Bounds on the magnetization curve of the spin-1/2 Heisenberg antiferromagnet on the Union Jack lattice, J = (1, 1)

Spins 1/2 sit on the infinite Union Jack lattice (the dual of the tiling 4.8²). Its 2D cell has two sites (A, B), and A(1,0) is A shifted by (1,0) cells. Each cell's six bonds form two symmetry classes:
class 1, J₁ = 1: A–A(1,0), A–A(0,1) (making a connected net)
class 2, J₂ = 1: A–B, A–B(1,0), A–B(0,−1), A–B(1,−1) (making a connected net)
H = Σ J Sᵢ·Sⱼ − h Σ Sᶻᵢ counts each bond once, with ħ = 1. Bound the ground-state energy per site e at every h ≥ 0, and the field h* at which all spins become polarized.

Decimal bounds and ranges are rounded outwards (lower ends down, upper ends up). Gaps come from the rounded bounds.

Let c₁, c₂ be the mean of ⟨S·S⟩ over each class, and m that of ⟨Sᶻ⟩, which by site letter is m = (1/2)m(A) + (1/2)m(B). Then e = c₁ + 2c₂ − hm. A piece with total spin T has Tᶻ ≤ T, so any rising line under its levels, plotted against T, is an operator inequality in Tᶻ. Averaged over the piece's symmetry copies, it holds for these means in any state. S₁, S₂, … are a piece's spins as listed, and a sum of spins shares its letter with its quantum number.

The bond A–A(1,0) has levels −3/4, 1/4 at T = 0, 1, so c₁ ≥ max[−3/4, 2m(A) − 3/4].
The bond A–B likewise gives c₂ ≥ max[−3/4, m(A) + m(B) − 3/4].
(a) On the triangle {A, B, A(0,1)}, T = S₁+S₂+S₃ gives S₁·S₂ + S₁·S₃ + S₂·S₃ = (1/2)T(T+1) − 9/8. Its lowest level for each T is −3/4, 3/4 at T = 1/2, 3/2, and Tᶻ averages to 2m(A) + m(B). So
  c₁ + 2c₂ ≥ max[−3/4, 3m(A) + (3/2)m(B) − 3/2].

Minimizing e under these, with c₁ ≤ 1/4, c₂ ≤ 1/4, |m(A)| ≤ 1/2 and |m(B)| ≤ 1/2, gives a broken line:
h | optimal c₁, c₂ | optimal m(A), m(B) | e ≥
0 to 6 | −1/4, −1/4 | 0, 1/2 | −3/4 − (1/4)h
above 6 | 1/4, 1/4 | 1/2, 1/2 | 3/4 − (1/2)h
As e is concave in h, and its slope is at least −1/2, only the corners need proof, each by a positive combination of the inequalities:
  h = 0: e = (c₁ + 2c₂) ≥ −3/4
  h = 6: e = (3/2)(−m(B)) + (1/2)(2c₁ + 4c₂ − 6m(A) − 3m(B)) ≥ −3/4 − 3/2 = −9/4

Trial states give upper bounds. In the cone state the spins have azimuth 0° at A, 180° at B in every cell, and one polar angle θ. So e ≤ −(1/4) sin²θ + (3/4) cos²θ − (1/2)h cos θ, which is least at cos θ = (1/4)h, up to 1.
State 1 has A down and the rest up: c₁ = 1/4, c₂ = −1/4 and m = 0, so e ≤ −1/4.
State 2 has all spins up: c₁ = 1/4, c₂ = 1/4 and m = 1/2, so e ≤ 3/4 − (1/2)h.

The pieces are added one at a time below. Gaps are relative to 0.250, the size of the trial energy at h = 0. The last column is what the inequalities allow once e is at most the trial energy, before that is rounded.
h | e ≥ from bonds | with (a) | e ≤ | gap | m over its saturated value
0 | −2.250 | −0.750 | −0.250 (state 1) | 200% | ≤ 0.67
1 | −2.250 | −1.000 | −0.312 (cone) | 275% | ≤ 0.78
2 | −2.250 | −1.250 | −0.500 (cone) | 300% | ≤ 0.88
3 | −2.250 | −1.500 | −0.812 (cone) | 275% | 0.04 to 0.96
4 | −2.250 | −1.750 | −1.250 (state 2) | 200% | 0.25 to 1.00
5 | −2.500 | −2.000 | −1.750 (state 2) | 100% | 0.40 to 1.00

Above h = 6 the lower bound equals the polarized state's energy, so h* ≤ 6. The cone is lower than that state up to h = 4. Small tilts εu, with u = 1, 0 on A, B and reversed with each step along the first or second axis, do better. As Σ(uᵢ − uⱼ)² is 8 and 4 by class, they change a cell's energy by ε²/2 times hΣSᵢuᵢ² − ΣJSᵢSⱼ(uᵢ − uⱼ)² = (1/2)h − 3, which is negative for h < 6. So h* = 6 exactly.